The vertical doublet–quartet gap of VS, by partitioning

VS has a bond of 2.05 Å, with z pointing from V to S. Ĥ is the Coulomb Hamiltonian of 9 electrons (30 more are frozen) in 9 orbitals: 10σ² 4π⁴ 11σ¹ 1δ² of Hartree–Fock (ROHF) in def2-TZVP, and the 3 virtual combinations closest to the MINAO space. Its rounded integrals define a finite-basis problem, not the continuum one. Energies are in mEh, with totals counted from E(ROHF) = −1340.405 Eh. The spin-averaged Fock levels are 10σ −336 (81% on S), 4π −301 (89% on S), 11σ −112 (98% on V), 1δ −81 (100% on V), 12σ 79 (75% on V) and 5π 207 (89% on V). Percentages are uncertified weights of orbitals on atoms and, below, of vectors in excitations i → a of the ROHF determinant (only the largest are listed). The active orbitals are then relaxed to minimize the mean energy of the two states below (CASSCF), and keep their names.

Bound G = E(quartet) − E(doublet) between the lowest states of each spin in these orbitals (labels in C₂v), from growing sets of perturbatively selected configurations. Bounds are rounded outwards. Widths are taken from the printed bounds; other table entries, intermediate steps and diagnostics use unrounded values.

As an exception, the bounds on G come from the printed bounds on the two energies. The Ritz bound U is rounded up.

Each set starts from the heaviest configuration in its spin's lowest state, as found by an untimed diagonalization. The kept configurations give a Ritz bound U, with residual r. Replacing Ĥ's block among the others by anything smaller gives a lower bound, as a small Schur complement. Two choices are a flat floor q, and a scaled diagonal U + κ(D − U), with D each configuration's mean energy. The best q and κ are found from that whole block, and proved by Cholesky factorizations. For small r, the scaled bound is usually about U − e₂/κ, where e₂ = Σr²/(D − U) is the second-order correction.

The doublet (2224 ²A₁ states) starts from 1δ → 11σ. Left outside is a state that is 60% other fillings of 1δ², too low for a useful κ. With a residual norm of 223.84 and q = −13, the flat bound is 51.79 − √(64.79² + 223.84²) ≈ −181.3.
kept | ms | U | ‖r‖ | q | flat bound | e₂ | κ | scaled bound | state that limits κ
1 | 2100 | 116.6 | 224 | −13 | −181.3 | – | – | – | 60% other fillings of 1δ²
8 | 1500 | 72.3 | 236 | 74 | −189.1 | – | – | – | 37% 11σ → 12σ
36 | 2900 | 17.8 | 164 | 75 | −328.5 | 48.1 | 0.16 | −249.3 | 38% 11σ → 12σ
130 | 3900 | −28.1 | 86.7 | 75 | −370.2 | 5.70 | 0.26 | −135.0 | 35% 11σ → 12σ
382 | 2600 | −34.4 | 38.5 | 83 | −429.0 | 0.711 | 0.28 | −190.8 | 31% 11σ → 12σ
1001 | 6200 | −35.1 | 9.38 | 102 | −500.4 | 0.0443 | 0.32 | −146.8 | 37% 10σ → 11σ
With 382 kept, the scaled bound is 160 under the uncertified −35.150, and the flat one 390. Plain U − e₂ is no bound: with 36 kept it gives −30.3, above that −35.150. The estimate e₂/κ = 0.14 fails in the last row, whose scaled bound is 110 below U.

The quartet (1472 ⁴A₂ states) starts from ROHF's occupations. Left outside is a state that is 38% 11σ → 12σ, too low for a useful κ. With a residual norm of 208.54 and q = 24, the flat bound is 25.26 − √(1.26² + 208.54²) ≈ −183.3.
kept | ms | U | ‖r‖ | q | flat bound | e₂ | κ | scaled bound | state that limits κ
1 | 440 | 26.6 | 209 | 24 | −183.3 | – | – | – | 38% 11σ → 12σ
19 | 1200 | 4.3 | 178 | 36 | −292.9 | 54.0 | 0.12 | −228.7 | 42% 1δ → 12σ
34 | 950 | −14.0 | 158 | 36 | −327.8 | 43.6 | 0.18 | −227.8 | 49% 1δ → 12σ
126 | 930 | −61.7 | 115 | 40 | −412.9 | 12.3 | 0.30 | −136.6 | 47% 1δ → 12σ
277 | 970 | −71.9 | 45.1 | 96 | −428.9 | 1.25 | 0.38 | −89.0 | 25% 4π² → 1δ 12σ
663 | 1700 | −73.2 | 10.8 | 156 | −292.5 | 0.0521 | 0.45 | −83.6 | 16% 4π³ → 11σ 1δ 5π
With 277 kept, the scaled bound is 16 under the uncertified −73.322, and the flat one 360. Plain U − e₂ is no bound: with 19 kept it gives −49.7, above that −73.322. The estimate e₂/κ = 0.12 fails in the last row, whose scaled bound is 10 below U. Ignoring the signs outside the kept 277, as Gershgorin's discs do, would cut κ from 0.38 to −0.58.

Factorizations show that no other symmetry of either spin in this space falls below its bound. Row by row, with the better lower bound, G lies in [−299.9, 207.9], [−301.0, 193.4], [−245.6, 235.3], [−108.5, 73.3], [−54.6, 118.9] and [−48.5, 73.6]. The last is [−1.4, 2.1] eV, with a width of 320% of the uncertified |G| = 38.17 mEh. The order of the two spins is not decided.

Varying V–S, with new orbitals and about 45% kept:
V–S | doublet | energy | quartet | energy | G
1.80 Å | ²A₁, 73% 1δ → 11σ | [−112.2, 2.5] | ⁴A₂, 78% ROHF's occupations | [−25.34, −25.15] | [−27.84, 87.05]
2.05 Å | ²A₁, 50% 1δ → 11σ | [−146.8, −35.1] | ⁴A₂, 63% ROHF's occupations | [−83.6, −73.2] | [−48.5, 73.6]
2.30 Å | ²A₁, 32% 4π 1δ → 12σ 5π | [−30.7, −20.4] | ⁴A₂, 49% ROHF's occupations | [−95.3, −62.2] | [−74.9, −31.5]
2.50 Å | ²A₁, 51% 4π 1δ → 12σ 5π | [−56.0, −9.7] | ⁴A₂, 31% ROHF's occupations | [−80.2, −41.9] | [−70.5, 14.1]